Weighted clusters for the spin-1/2 ring-exchange model on the line graph of the NbO net, J = (1, 1), K = 1

Spins 1/2 sit on the infinite line graph of the NbO net (a site on each of its bonds, with two sites joined if those bonds meet). Its 3D cell has six sites (A1 to A6), and A4(−1,−1,−1) is A4 shifted by (−1,−1,−1) cells. Each cell's 18 bonds form two symmetry classes:
class 1, J₁ = 1: A1–A2, A1–A3, A1–A4, A1–A5, A2–A4(−1,−1,−1), A2–A5(0,−1,0), A2–A6(−1,−1,0), A3–A4(−1,0,0), A3–A5(0,0,1), A3–A6(−1,−1,0), A4–A6, A5–A6 (making a connected net)
class 2, J₂ = 1: A1–A6, A1–A6(−1,−1,0), A2–A3, A2–A3(0,−1,−1), A4–A5, A4–A5(1,0,1) (making chains)
H = Σ J Sᵢ·Sⱼ + K Σ R counts each bond once, with K = 1 and ħ = 1. Each cell has a term R on the rings A1–A2–A6(−1,−1,0)–A3, A1–A4–A6–A5 and A2–A4(−1,−1,−1)–A3(0,−1,−1)–A5(0,−1,0). It is the cyclic permutation of the four spins plus its inverse. Bound the ground-state energy per site, e.

Bounds are rounded outwards (lower ones down, upper ones up), and a tiny safety margin can shift even round values. Gaps and percentages come from the printed numbers.

Let c₁, c₂ be the means of ⟨S·S⟩ over each class and r that of ⟨R⟩ over the rings. Then e = 2c₁ + c₂ + 0.5 r. One bond has S·S = −3/4, 1/4 at total spin 0, 1, with levels −0.75, 0.25. R lies between −2 and 2. Term by term, e ≥ −3 × 0.75 − (1/2) × 2 = −3.2500.

Any state bounds e from above. These repeat a unit along the given cell vectors, perhaps with commuting or disjoint gates on top, so that interval arithmetic can evaluate them on the infinite lattice.
optimized unit | repeated by | e ≤
six unentangled spins | (1,0,0) (0,1,0) (0,0,1) | −0.5 + 10⁻⁶
one 12-site cluster | (1,1,0) (1,0,1) (0,1,1) | −0.8495
one 12-site cluster joined by three 4-site gates | (1,1,0) (1,0,1) (0,1,1) | −0.9075

For Anderson's cluster bound, spread one cell's total couplings, 12 for c₁, 6 for c₂ and 3 for r, over the matching terms in a cluster, to make an operator W. Averaged over its symmetry copies, ⟨W⟩ = 6e in the ground state, so e ≥ λ/6 for its lowest eigenvalue λ. The weights can be tuned, and other terms added with weights that cancel over equivalent places, since neither changes that average. These are six of 46 clusters tried with tuned weights, each the best trade-off of bound and simplicity in its size range, except IV, picked as a weaker contrast:
I, a triangle with three of its ten neighbours: A1, A5, A6, A4, A2(0,1,0), A4(−1,0,−1)
II, A1 with its six neighbours: A1, A6, A6(−1,−1,0), A2, A3, A4, A5
III, a class-2 bond with its eight neighbours and one further site: A1, A6, A2, A3, A4, A5, A6(−1,−1,0), A2(1,1,0), A3(1,1,0), A1(1,1,0), A2(0,1,1)
IV, a tetrahedron with eight of its twelve neighbours: A1, A4, A5, A6, A2, A3, A2(0,1,0), A3(1,0,0), A3(0,0,−1), A2(1,1,0), A3(1,1,0), A2(1,1,1)
V, A1 with its six neighbours and six further sites: A1, A6, A6(−1,−1,0), A1(1,1,0), A1(−1,−1,0), A2, A3, A4, A5, A2(1,1,0), A3(1,1,0), A4(−1,−1,0), A5(−1,−1,0)
VI, a class-2 bond with its eight neighbours and six further sites: A1, A6, A4, A5, A1(1,1,0), A6(−1,−1,0), A1(−1,−1,0), A6(1,1,0), A2, A3, A2(1,1,0), A3(1,1,0), A4(1,1,0), A4(−1,−1,0), A5(1,1,0), A5(−1,−1,0)

The table has certified lower bounds on e, with the number of free weights in brackets. The gap is from a row's best bound to the best trial state's energy, relative to 1.0325, that state's depth below the infinite-temperature energy 0.125.
cluster | sites | bonds by class | equal weights | tuned weights | added pair terms | added four-site terms | gap | seconds
I | 6 | 6+3 | −1.7501 | −1.4501 (5) | −1.4501 (6) | −1.3705 (12) | 45% | 0.1
II | 7 | 8+4 | −1.3751 | −1.1810 (2) | none free | none free | 26% | <0.1
III | 11 | 12+7 | −1.3516 | −1.1582 (17) | −1.1543 (34) | not run | 24% | 1
IV | 12 | 12+6 | −1.7501 | −1.7501 (2) | none free | −1.7501 (4) | 82% | 0.3
V | 13 | 16+8 | −1.3480 | −1.1172 (7) | −1.1157 (12) | −1.1129 (121) | 20% | 44
VI | 16 | 20+10 | −1.3731 | −1.1121 (11) | −1.1096 (22) | not run | 20% | 26
On VI, tuned weights close 56% of the gap from −1.3731 and added pair terms 0.54%. The 11 sites of III beat the 12 of IV by 0.5958.

Number the sites of V from 1 to 13. Each row's terms share its weight evenly.
for | terms | equal weight | mean in a ground state of that W | tuned weight
c₁ | 1–6, 1–7, 1–8, 1–9 | 3 | 0.000 | 3.84
c₁ | 2–8, 2–9, 3–6, 3–7 | 3 | 0.000 | 4.2
c₁ | 2–10, 2–11, 3–12, 3–13 | 3 | 0.000 | 3.5
c₁ | 4–10, 4–11, 5–12, 5–13 | 3 | 0.000 | 0.46
c₂ | 1–2, 1–3 | 1.5 | −0.384 | 4.94
c₂ | 2–4, 3–5 | 1.5 | −0.580 | 2.48
c₂ | 6–7, 8–9 | 1.5 | −0.750 | −0.83
c₂ | 10–11, 12–13 | 1.5 | −0.750 | −0.59
r | 1–6–3–7, 1–8–2–9 | 1.5 | −1.268 | 1.98
r | 4–10–2–11, 5–12–3–13 | 1.5 | −1.660 | 1.02
Equal weights let c₂ be −0.750 on 10–11 but −0.384 on the equivalent 1–2. Tuning gives these two terms the weights −0.30 and 2.5, and both means become −0.319 in a mixture of the tuned W's lowest states. For total Sᶻ = 1/2, 3/2, 5/2, 7/2, 9/2, W's lowest levels are −6.7063, −6.7042, −6.7042, −6.3530, −5.5677, and no other sector goes below the least of them. With these rounded weights, interval Cholesky factorization proves W ≥ −6.7063, so e ≥ −1.1178. The table's −1.1172 comes from a separate certificate, with the weights tuned to seven decimals.

That optimum still tells apart operators that the lattice makes equivalent. Added terms equalize the set below, the best of up to four tried, using two of the five further free weights.
added terms | mean beforehand | weight
S·S on 1–10, 1–11, 1–12, 1–13 | 0.002 | −0.418
S·S on 2–6, 2–7, 3–8, 3–9 | 0.037 | 0.425
S·S on 4–8, 4–9, 5–6, 5–7 | 0.044 | −0.007
The ten earlier weights are now 4.321, 4.179, 3.209, 0.291, 5.148, 2.315, −0.883, −0.58, 1.981, 1.019. With this rounding, W ≥ −6.6966, so e ≥ −1.1161, a gain of 0.0017. The table's −1.1157 comes from a separate certificate, with all twelve free weights tuned to seven decimals.

The best lower bound is the table's entry for VI with added pair terms, whose certificate isn't printed. So −1.1096 ≤ e ≤ −0.9075, which is 0.4075 to 0.6096 below the unentangled state's −0.5. Diagonalizing 18 sites with periods (1,1,2) (1,0,0) (0,1,−1) gives an uncertified −1.0481.
uncertified mean | optimum of cluster VI | best trial state | difference × coefficient in e
c₁ | −0.0747 | −0.0291 | 0.0912
c₂ | −0.3231 | −0.3712 | −0.0481
r | −1.2741 | −0.9563 | 0.1589
The last column adds up to 0.2020, which differs from cluster VI's gap of 0.2021 owing to rounding.

Retuning cluster V, without added terms, at other values of K gives these bounds, beside its uncertified means:
K | e ≥ | c₁ | c₂ | r
0.25 | −0.6593 | −0.07 | −0.37 | −1.10
0.5 | −0.8048 | −0.07 | −0.37 | −1.21
0.75 | −0.9588 | −0.07 | −0.35 | −1.25
1.25 | −1.2824 | −0.09 | −0.25 | −1.35
1.5 | −1.4518 | −0.10 | −0.23 | −1.36
2 | −1.7943 | −0.11 | −0.20 | −1.38
Used as a trial state at another K, the original ground state has energy e + (0.5 r)(K − 1), which can't be below that row's bound. Since e ≤ −0.9075, K = 2 gives r ≥ (−1.7943 + 0.9075)/0.5 ≥ −1.774 and K = 0.25 gives r ≤ (−0.6593 + 0.9075)/(−0.375) ≤ −0.661.